Rydberg blockade on a 12-site patch of the kagome lattice, at detuning Δ = 2

12 atoms sit on a triangular grid of spacing 1 (dots are empty):
 .   .   1   .   2
   .   3   .   4
 .   5   6   7   .
   8   .   9   .
10  11  12   .   .
A radius of 1.9 blockades 25 pairs. No such pair may be doubly excited. In units of half the Rabi frequency, H = −Σ σˣᵢ − Δk on the allowed configurations, where k counts excited atoms and Δ = 2. Bound the lowest energy E₀.

Bounds, including those on Hψ/ψ, ⟨k⟩ and the cliques' levels, are rounded outwards (lower ones down, upper ones up). Widths come from the printed bounds.

Keeping the blockade only inside the cliques {1,4,6}, {2}, {3,5}, {7,9}, {8,11,12}, {10} enlarges the space, which can only lower the energy. Each clique is then a superatom whose drive grows as √size, with lowest level −(2 + √(4 + 4×3))/2 = −3, −(2 + √(4 + 4×2))/2 > −2.733 and −(2 + √(4 + 4×1))/2 > −2.415, so E₀ ≥ −2×3 − 2×2.733 − 2×2.415 = −16.296.

Off-diagonal elements are ≤ 0, so E₀ ≥ min Hψ/ψ for any ψ > 0 (Barta). The N(k) configurations with k excitations leave at most F(k) atoms free to be excited. Take ψ = 1.36ᵏ. Then Hψ/ψ (last column) is lowest for an excited set that leaves the most free:
k | N | such a set | its free atoms | F | −k/1.36 − 2k − 1.36F ≥
0 | 1 | {} | {1…12} | 12 | −16.32
1 | 12 | {2} | {1,3,5…12} | 10 | −16.34
2 | 41 | {1,2} | {5,7…12} | 7 | −15
3 | 51 | {1,2,7} | {5,8,10,11,12} | 5 | −15.01
4 | 26 | {1,2,5,7} | {10,12} | 2 | −13.67
5 | 6 | {1,2,5,7,10} | {12} | 1 | −15.04
6 | 1 | {1,2,5,7,10,12} | {} | 0 | −16.42
So this ψ gives E₀ ≥ −16.42. From above, ψ = 3.3ᵏ weights the rows by N×10.89ᵏ, mostly k = 3 (2.2%), k = 4 (12.1%), k = 5 (30.4%) and k = 6 (55.2%). The unrounded weights give ⟨k⟩ ≥ 5.382, so E₀ ≤ −(2 + 2/3.3)⟨k⟩ ≤ −14.02.

Now let ψ be any function of k. Barta gives E₀ ≥ −14.81 if every ratio r(k) = ψ(k+1)/ψ(k) has F(k)r(k) ≤ 14.81 − 2k − k/r(k−1). Rounding each down:
  r(0) = 14.81/12 → 1.2341
  r(1) = (14.81 − 2 − 1/1.2341)/10 → 1.1999
  r(2) = (14.81 − 4 − 2/1.1999)/7 → 1.3061
  r(3) = (14.81 − 6 − 3/1.3061)/5 → 1.3026
  r(4) = (14.81 − 8 − 4/1.3026)/2 → 1.8696
  r(5) = (14.81 − 10 − 5/1.8696)/1 → 2.1356
and finally 14.81 − 12 − 6/2.1356 ≈ 0.00049 ≥ 0. This is a tridiagonal eigenproblem with squared off-diagonals (k+1)F(k) = 12, 20, 21, 20, 10, 6. Rayleigh's upper bound replaces F(k) by its mean (k+1)N(k+1)/N(k), giving 12, 2²×41/12 ≈ 13.7, 3²×51/41 ≈ 11.2, 4²×26/51 ≈ 8.16, 5²×6/26 ≈ 5.77, 6²×1/6 ≈ 6.00.

Or each excited atom brings its own factor:
atoms | neighbours | factor | true occupation ≈
2 | 2: {4} | 2.04 | 0.85
10 | 10: {8,11} | 2.03 | 0.85
1 | 1: {3,4,6} | 2.03 | 0.85
3 | 3: {1,5,6,7} | 0.58 | 0.0001
4 | 4: {1,2,6,7} | 0.58 | 0.0001
7 | 7: {3,4,6,9} | 2.03 | 0.85
12 | 12: {6,8,9,11} | 2.03 | 0.85
5 | 5: {3,6,8,9,11} | 2.03 | 0.85
8 | 8: {5,6,10,11,12} | 0.58 | 0.0001
9 | 9: {5,6,7,11,12} | 0.58 | 0.0001
11 | 11: {5,8,9,10,12} | 0.24 | 0.0001
6 | 6: {1,3,4,5,7,8,9,12} | 0.24 | <0.0001
Of the 138 configurations, none is worse than the first of these three:
  none excited, all free: −5×2.03 − 2.04 − 4×0.58 − 2×0.24 ≥ −14.990
  {1,2,5,7,10,12} excited, none free: −12 − 5/2.03 − 1/2.04 ≥ −14.954
  {3,4,8,9} excited, none free: −8 − 4/0.58 ≥ −14.897
So E₀ ≥ −14.990, against −16.42 with one factor.

Barta's and Rayleigh's bounds, each optimized separately, with parameters counted after symmetry and widths relative to the 2.48855 that driving provably gains below −12:
  ψ(k), from the two tridiagonal eigenvalues (6 parameters): [−14.8099, −14.0747], 30%
  a factor per excited atom (12 parameters): [−14.9552, −14.4884], 19%
  × a function of k (17 parameters): [−14.5299, −14.4884], 1.7%
  × a factor per free atom (27 parameters, 0.2 s): [−14.4935, −14.4885], 0.20%
  × pair factors at distance 2 in the blockade graph (52 parameters, 0.2 s): [−14.48882, −14.48855], 0.011%
  eigenvector (all 138 configurations): [−14.48856, −14.48855]

Eigenvectors also give E₀ ≥ −13.2284 at Δ = 1.75 and −15.7832 at 2.25. By concavity in Δ, the ground state's ⟨k⟩ lies between 4(14.48855 − 13.2284) = 5.0406 and 4(15.7832 − 14.48855) = 5.1786. So a measurement finds the one maximum independent set with probability ≥ ⟨k⟩ − 5 ≥ 0.0406 (numerically 0.38).